The mixture A₃B in a three-dimensional trap, with Gaussian forces

Three bosons A of mass 1 and one particle B of mass 4 move in ℝ³, each with p²/2m + ½mx² (ħ = ω = 1). A pair at distance r has V = 0 for AA and V = −4 exp(−r²/4) for AB. E is the ground-state energy.

Bounds, including those on the pairs' levels, are rounded outwards (lower ones down, upper ones up). The gap and percentages come from the printed numbers.

The total mass is 3 + 4 = 7. Post's identity makes H − 3/2 a sum of pair terms ½wp² + ½kr² + V, with k = mm′/7 and w = (m + m′)²/(7mm′). Bazley's projection certifies their levels.
pair | number | k | w | √(wk) | first order | level ≥
AA | 3 | 1/7 | 4/7 | 0.2857 | 0.4286 + 0 | 0.4285
AB | 3 | 4/7 | 25/28 | 0.71429 | 1.0714 − 2.6602 | −1.8864
So E ≥ 1.5 + 3 × 0.4285 − 3 × 1.8864 = −2.8737.

The internal kinetic energy of A₃ can be reshared, since any normalized mix of pᵢ − P/N, pⱼ − P′/N′ and two species' relative momentum is conjugate to r, with P and P′ their total momenta. A share s from N bosons of total mass M gives like pairs w = 4s/M, and n unlike pairs √w = Σ√(s(N − 1)²/Mn) + √((M + M′)²/7MM′n). A gives 0.19 (was 3/7) to AA and 0.81 (was 4/7) to AB (0.16 s to optimize).
pair | w, rounded down | √(wk) | first order | level ≥
AA | 0.19 × 4/3 ≥ 0.25333 | 0.19024 | 0.2854 + 0 | 0.2853
AB | [√(0.81 × 4/9) + √(7/36)]² ≥ 1.0835 | 0.78686 | 1.1803 − 2.5665 | −1.6888
Now E ≥ 1.5 + 3 × 0.2853 − 3 × 1.6888 = −2.7105.

From above take exp(−½Σar²), with a = 0.161 for AA and 1.03 for AB. A pair has ⟨r²⟩ = (3/2)R and ⟨exp(−r²/4)⟩ = (1 + R/4)^(−3/2), where R is its resistance in a network of conductances a. Modes within A have stiffness 3 × 0.161 + 1 × 1.03 = 1.513. Energies are rounded up.
pair | R | (3/4)a(1/m + 1/m′) | (3/4)kR | ⟨V⟩ | all such pairs
AA | 2/1.513 ≈ 1.32188 | 0.24150 | 0.14163 | 0 | 1.14939
AB | (2/3)/1.513 + 1/3.090 ≈ 0.76425 | 0.96563 | 0.32754 | −3.07721 | −5.35212
With the centre of mass, E ≤ −2.7027.

So −2.7105 ≤ E ≤ −2.7027. The gap 0.0078 is 0.085% of the trial state's Σ|⟨V⟩| = 9.23, and resharing closed 95% of Post's. Gaussians of the unrounded widths overshoot the reshared levels by totals of 0.0002 for AA and 0.0073 for AB, leaving 0.0003 for the trial state's extra kinetic energy and rounding. Without the trap this state has internal energy −5.610 or less, so some of the atoms bind by themselves.

Changing only AB gives:
V for AB | A's share to AB | Post | reshared | upper
4 exp(−r²/4) | 0.24 | 12.123 | 12.249 | 12.720
−2 exp(−r²/4) | 0.73 | 1.743 | 1.797 | 1.802
−8 exp(−r²/4) | 0.89 | −12.674 | −12.261 | −12.250